A spin glass with local fields on the NbO net, repeating every 24 sites

The infinite NbO net consists of the integer points (x, y, z) with one or two odd coordinates, with metric R² = x² + y² + z². Spins σ = ±1 have H = −Σ J σσ′ − Σ η σ, with bonds on the pairs at R² = 1. The couplings have periods (2,2,2), (2,−2,2) and (−2,2,2). A cell's sites are a (1,0,0), b (0,1,0), c (2,−1,1), d (0,0,1), e (1,0,1), f (0,1,1), g (2,1,1), h (−1,2,1), i (1,2,1), j (1,−1,2), k (1,0,2), l (3,0,2), m (−1,1,2), n (0,1,2), o (1,1,2), p (2,1,2), q (1,2,2), r (0,3,2), s (0,0,3), t (2,0,3), u (2,1,3), v (0,2,3), w (1,2,3), x (1,1,4). Two letters name a bond, which may cross into the next cell. Unless listed, J = 1 and η = 0.

Sample 1: J = −1 on ae, am, cn, cs, df, fn, it, jr, lw, pu; η = −1 on j, o, w; η = 1 on d, g, k; η = −2 on l, r; η = 2 on c, e, q, s, v, x.
Sample 2: J = −1 on ax, de, hs, ko, lx, tu, vw; η = −1 on g, k, n, v; η = 1 on i, m, u; η = −2 on a, b, f, q; η = 2 on d, p, r.
Sample 3: J = −1 on bc, no; η = −1 on n; η = 1 on a; η = −2 on k, s; η = 2 on o.
Sample 4: J = −1 on bx, ht, ko, pu; η = −1 on h, j, m, q; η = 1 on r, u; η = −2 on a, x.

Bound each sample's ground-state energy per cell, E₀, over all configurations of the infinite lattice.

Per cell, E = −S + 2W, where S is the sum of the strengths |J| and |η|, and W is that sum over the broken (positive) terms. A loop with a negative product of J, or a path [a…b] with a negative product of J and its two end fields, must break one of these terms. If such loops and paths are weighted so that those through each term add to at most its strength, their total weight is at most W. Those tried here repeat no letter, paths have at most 6 terms, and loops must close in the infinite lattice.

Sample 1 has S = 70. Its shortest candidates have 3 terms ([cs], [dw], [gr], [jk], [jq], [jr], [ko], [lw], [lx], [oq], [qw], [rx], [vw]), and the best weights give W ≥ 7. Breaking cs, gr, lx, rx, j, o, w in every cell (a single letter is a field) would pay for these, but gives [dur] no break. Allowing up to 4, 5, 6, 8 terms (30, 101, 324, 384 candidates) gives 9, 11, 41/3, 14.
The certificate puts weight 1 on [rx], dekjru; 3/4 on [jq], [lx], [oq], [rgv]; 1/2 on [cs], [dw], [vw], [csg], [liq], [lis], [cnok], [cbfd], [eahs], ahsgpm, dfnmlw, hkoput, [khtis], cnftiqwv; 1/4 on [gr], [eax], [gpo], [eaml], [jbcv], ampoqjbx, bftupmlx, bcvgputf. So E₀ ≥ −70 + 2·14 = −42.
Setting σ = −1 only on i, l, m, n, o, p, r breaks ae, cs, df, gp, gr, iq, is, ko, lx, oq, ru, rx, j, w, so W = 14 and E₀ = −42. The shortest loops and paths proved 50% of W. A ground state can break terms with spare strength only at zero density, and here these are ax, bj, bx, ev, lw, mn, no, qw, e, v.

Sample 2 has S = 69. Its shortest candidates have 3 terms ([am], [df], [gp], [gr], [iq], [mn]), and the best weights give W ≥ 4. Breaking df, iq, g, m in every cell would pay for these, but gives [amp] no break. Allowing up to 4, 5, 6, 8 terms (31, 101, 336, 386 candidates) gives 21/2, 21/2, 38/3, 13.
The certificate puts weight 1 on [df], [gr]; 1/2 on [iq], [mn], [amp], [axb], [bxr], [dwq], [fnm], [itu], [kjr], [nop], [poq], [qwv], [bjru], [fnok], aedupm, durxlw, [ahscb], [ahscv], [devgp], aekoqilx, bcvwlitf, ekhtupgv. So E₀ ≥ −69 + 2·13 = −43.
Setting σ = +1 only on d, r, u, x breaks bx, df, dw, gr, hs, jr, ko, pu, vw, i, m, p, so W = 13 and E₀ = −43. The shortest loops and paths proved 31% of W. Strength is spare on bf, bj, cn, ft, gs, hk, ht, is, jk, jq, lm.

Sample 3 has S = 56. Its shortest candidate has 3 terms ([ko]), and the best weights give W ≥ 1. Breaking ko in every cell would pay for it, but gives [amn] no break. Allowing up to 4, 5, 6 terms (6, 12, 46 candidates) gives 2, 4, 5.
The certificate puts weight 1 on [ko], [amn], [opgs], bcvwlx, fnoqit. So E₀ ≥ −56 + 2·5 = −46.
Setting σ = −1 on the whole cell breaks bc, no, a, o, so W = 5 and E₀ = −46. The shortest loops and paths proved 20% of W.

Sample 4 has S = 58. Its shortest candidates have 3 terms ([jr], [rx]), and the best weights give W ≥ 1. Breaking r in every cell would pay for these, but gives [jbx] no break. Allowing up to 4, 5, 6 terms (7, 24, 101 candidates) gives 3, 4, 6.
The certificate puts weight 1 on [rx], [jbx], [aedu], [hkoq], ahtfnm, ilmput. So E₀ ≥ −58 + 2·6 = −46.
Setting σ = −1 on the whole cell breaks bx, ht, ko, pu, r, u, so W = 6 and E₀ = −46. The shortest loops and paths proved 17% of W.

All this took 2 s.